Freezing one spin at a time: a lower bound for an acyclic C₁₄H₁₆ dianion in the Hubbard model

The neutral parent is C₁₄H₁₆, with the SMILES [CH2]C(=C)C=CC(=C)C=CC([CH2])=CC=C. Its 14 carbons, numbered in that order, have one π orbital each, and the 13 bonds are 1–2–3, 4–5–6–7, 8–9–10–11, 12–13–14, 2–4, 6–8 and 10–12. The Hamiltonian is H = −t Σ hᵢⱼ + U Σ nᵢ↑nᵢ↓, where hᵢⱼ = Σσ (c†ᵢσ cⱼσ + h.c.) hops along a bond. Here t = 1 and U = 3, so energies are in units of t.

We bound E₀, the lowest energy of this finite lattice model with 16 π electrons, from below using only 14×14 matrices.

Bounds are rounded outwards (lower ones down, upper ones up), unless marked “about”. Gaps and percentages come from the printed numbers.

The Hückel levels are ±2.105, ±1.918, ±1.646, ±1.219, ±0.723, ±0.418 and 0 (twice), so 16 free electrons close a shell below a gap of 0.418. Minimizing the one-body part and the interaction separately gives about −10.06. From above, the best determinant found, with Sᶻ = 1, gives −3.051 and a matrix-product state of bond dimension 200 gives E₀ ≤ −4.372, a correlation energy of 1.321.

Every multiplet has a state with eight electrons of each spin. Write H = H↑ + H↓, where H↑ has the up spins' one-body terms and half of the interaction. The down electrons don't move in H↑ (a Falicov–Kimball model), so its minimum is found by freezing them on eight atoms, raising those by 1.5, and filling the lowest eight levels. H↓ has the same minimum. There are 3,003 patterns, in 2,211 symmetry classes, and all were bounded in interval arithmetic in 0.2 s. These are the lowest eight and the highest two. A bond is cut if just one of its ends holds a frozen electron.

frozen on | equivalent patterns | bonds cut | moving electrons there | energy ≥
{2, 5, 6, 7, 8, 9, 10, 13} | 1 | 8 | 2.89 | −2.9783
{2, 4, 5, 6, 7, 8, 10, 13} | 1 | 8 | 2.89 | −2.9728
{2, 5, 6, 7, 8, 10, 12, 13} | 1 | 8 | 2.87 | −2.9225
{2, 4, 5, 6, 8, 9, 10, 13} | 1 | 7 | 2.91 | −2.9218
{2, 4, 5, 7, 8, 9, 10, 13} | 1 | 9 | 2.96 | −2.8917
{2, 5, 6, 7, 8, 10, 13, 14} | 1 | 9 | 2.92 | −2.8853
{2, 4, 5, 6, 9, 10, 11, 13} | 1 | 8 | 2.92 | −2.8690
{2, 5, 7, 8, 9, 10, 12, 13} | 1 | 9 | 2.93 | −2.8542
{1, 3, 7, 8, 9, 11, 12, 14} | 1 | 9 | not unique | −1.6555
{1, 3, 4, 5, 7, 11, 12, 14} | 1 | 9 | not unique | −1.6506

With {2, 5, 6, 7, 8, 9, 10, 13} frozen, the filled levels are −1.274, −1.215, −0.593, −0.500, −0.068, 0 (twice) and 0.672, and the next is 1.653. Before rounding, the filled levels add up to the table's first energy, so E₀ ≥ 2×(−2.9783) = −5.9566. That closes 72% of the distance from −10.06 to the upper bound and leaves 120% of the correlation energy.

Nothing yet makes the frozen and the moving electrons share one density, as the two spins do at Sᶻ = 0 in any multiplet. Adding Σ wᵢ(nᵢ↑ − nᵢ↓) to H↑ and subtracting it from H↓ leaves H unchanged, and keeps the halves mirror images. A moving electron now pays wᵢ and a frozen one −wᵢ. The table gives mean densities per spin and atom for the pattern above, each rounded on its own, and tuned values of w, with w₁ = 0.

equivalent atoms | frozen | moving | trial state | w
1, 3 | 0 | 0.89 | 0.53 | 0
2 | 1 | 0.29 | 0.54 | −0.21
4 | 0 | 0.79 | 0.59 | −0.13
5 | 1 | 0.27 | 0.58 | −0.14
6 | 1 | 0.52 | 0.58 | −0.2
7 | 1 | 0.30 | 0.58 | −0.02
8 | 1 | 0.40 | 0.55 | −0.14
9 | 1 | 0.53 | 0.55 | −0.13
10 | 1 | 0.32 | 0.57 | −0.2
11 | 0 | 0.88 | 0.60 | −0.01
12 | 0 | 0.81 | 0.64 | −0.08
13 | 1 | 0.26 | 0.57 | −0.17
14 | 0 | 0.85 | 0.60 | −0.03

lowest patterns now | bonds cut | filled levels' sum ≥ | Σw over the pattern | energy ≥
{1, 4, 6, 7, 9, 11, 13, 14} | 9 | −3.1914 | −0.69 | −2.5014
{1, 3, 4, 5, 6, 10, 13, 14} | 9 | −3.3712 | −0.87 | −2.5012
{1, 4, 6, 7, 9, 11, 12, 13} | 10 | −3.2392 | −0.74 | −2.4992
{1, 4, 5, 7, 8, 10, 13, 14} | 10 | −3.3276 | −0.83 | −2.4976
{1, 4, 5, 7, 8, 9, 11, 13} | 9 | −3.2363 | −0.74 | −2.4963
{1, 4, 5, 6, 7, 9, 12, 14} | 8 | −3.2245 | −0.73 | −2.4945

So E₀ ≥ 2×(−2.5014) = −5.0028, and the gap shrinks by 60%, to 48% of the correlation energy. For other U and electron numbers N the same steps give:

U | N | a lowest pattern at w = 0 | bonds cut | E₀ ≥ | with tuned w | E₀ ≤ (determinant)
−4 | 16 | {1, 3, 4, 6, 9, 11, 12, 14} | 13 | −40.627 | −40.169 | −38.032
0.5 | 16 | {2, 5, 6, 7, 8, 9, 10, 13} | 8 | −14.120 | −13.816 | −13.708
2 | 16 | {2, 5, 6, 7, 8, 9, 10, 13} | 8 | −8.970 | −8.144 | −6.928
4 | 16 | {2, 5, 6, 7, 8, 9, 10, 13} | 8 | −3.171 | −2.144 | 0.335
8 | 16 | {2, 5, 6, 7, 8, 9, 10, 13} | 8 | 6.698 | 7.640 | 10.757
16 | 16 | {2, 4, 5, 6, 8, 9, 10, 13} | 7 | 24.007 | 24.576 | 27.679
3 | 14 | {1, 3, 5, 7, 8, 10, 13} | 12 | −9.667 | −9.667 | −7.587
3 | 18 | {2, 4, 5, 6, 8, 9, 10, 12, 13} | 5 | −1.036 | 0.310 | 2.058